A ±J spin glass on the kagome lattice, repeating every 27 sites

The infinite kagome lattice consists of the integer points (x, y) with x and y not both even, with metric R² = x² + xy + y². Spins σ = ±1 have H = −Σ J σσ′, with bonds on the pairs at R² = 1. The couplings have periods (6,0) and (0,6). A cell's sites are a (1,0), b (3,0), c (5,0), d (0,1), e (1,1), f (2,1), g (3,1), h (4,1), i (5,1), j (1,2), k (3,2), l (5,2), m (0,3), n (1,3), o (2,3), p (3,3), q (4,3), r (5,3), s (1,4), t (3,4), u (5,4), v (0,5), w (1,5), x (2,5), y (3,5), z (4,5), A (5,5). Two letters name a bond, which may cross into the next cell. Unless listed, J = 1.

Sample 1: J = −1 on ci, dl, hi, hk, il, jm, sv, sw, tx, vA.
Sample 2: J = −1 on ad, by, ch, ci, cA, di, dl, fg, fj, gk, hi, hk, jm, jn, kp, mu, no, pq, ru, uz, uA, wx.
Sample 3: J = −1 on ae, aw, ci, cv, cA, di, fg, gk, kp, lr, no, os, pt, qt, tx, uz, vw, vA, yz.
Sample 4: J = −1 on ef, fg, mu, no, pq, tx, vw.

Bound each sample's ground-state energy per cell, E₀, over all configurations of the infinite lattice.

Per cell, E = −S + 2W, where S is the sum of the strengths |J|, and W is that sum over the broken (positive) terms. A loop with a negative product of J is frustrated: it must break a bond. If such loops are weighted so that those through each term add to at most its strength, their total weight is at most W. Those tried here repeat no letter, and loops must close in the infinite lattice.

Sample 1 has S = 54. Its shortest candidates have 3 terms (cvA, ghk, jmn, txy), and the best weights give W ≥ 4. Breaking cv, gh, jm, tx in every cell would pay for these, but gives hilqpk no break. Allowing up to 6, 7, 8, 9, 10 terms (6, 26, 90, 186, 274 candidates) gives 4, 5, 5, 5, 6.
The certificate puts weight 1 on adicvw, hilqpk, dejnmrl, noptyxws, aefbzurqtx, fgkosvAumj. So E₀ ≥ −54 + 2·6 = −42.
Setting σ = −1 only on a, d, i, v, w, x breaks ae, cv, de, hk, jm, xy, so W = 6 and E₀ = −42. The shortest loops proved 67% of W. A ground state can break terms with spare strength only at zero density, and here these are bg, by, ch, cA, gh, yz, zA.

Sample 2 has S = 54. Its shortest candidates have 3 terms (ade, awx, bfg, byz, chi, cvA, efj, kop, nos, pqt), and the best weights give W ≥ 10.
The certificate puts weight 1 on ade, awx, bfg, byz, chi, cvA, efj, kop, nos, pqt. So E₀ ≥ −54 + 2·10 = −34.
Setting σ = +1 only on c, d, j, k, o, u breaks by, cv, de, ej, fg, hi, op, os, pq, wx, so W = 10 and E₀ = −34. Strength is spare on di, dl, gh, gk, hk, il, jm, jn, lq, lr, mn, mr, mu, qr, ru, sv, sw, tx, ty, uz, uA, vw, xy, zA.

Sample 3 has S = 54. Its shortest candidates have 3 terms (ade, awx, bfg, byz, chi, cvA, dil, ghk, kop, lqr, svw, txy, uzA), and the best weights give W ≥ 13.
The certificate puts weight 1 on ade, awx, bfg, byz, chi, cvA, dil, ghk, kop, lqr, svw, txy, uzA. So E₀ ≥ −54 + 2·13 = −28.
Setting σ = +1 only on e, f, i, j, m, n, r, s, t, u, v breaks aw, bf, cA, de, gk, hi, il, kp, qr, sw, ty, uA, yz, so W = 13 and E₀ = −28. Strength is spare on ef, ej, fj, jm, jn, mn, mr, mu, no, ns, os, pq, pt, qt, ru.

Sample 4 has S = 54. Its shortest candidates have 3 terms (bfg, efj, mru, nos, pqt, svw, txy), and the best weights give W ≥ 7.
The certificate puts weight 1 on bfg, efj, mru, nos, pqt, svw, txy. So E₀ ≥ −54 + 2·7 = −40.
Setting σ = +1 on the whole cell breaks ef, fg, mu, no, pq, tx, vw, so W = 7 and E₀ = −40.

All this took 0.4 s, with the cell's loops already listed.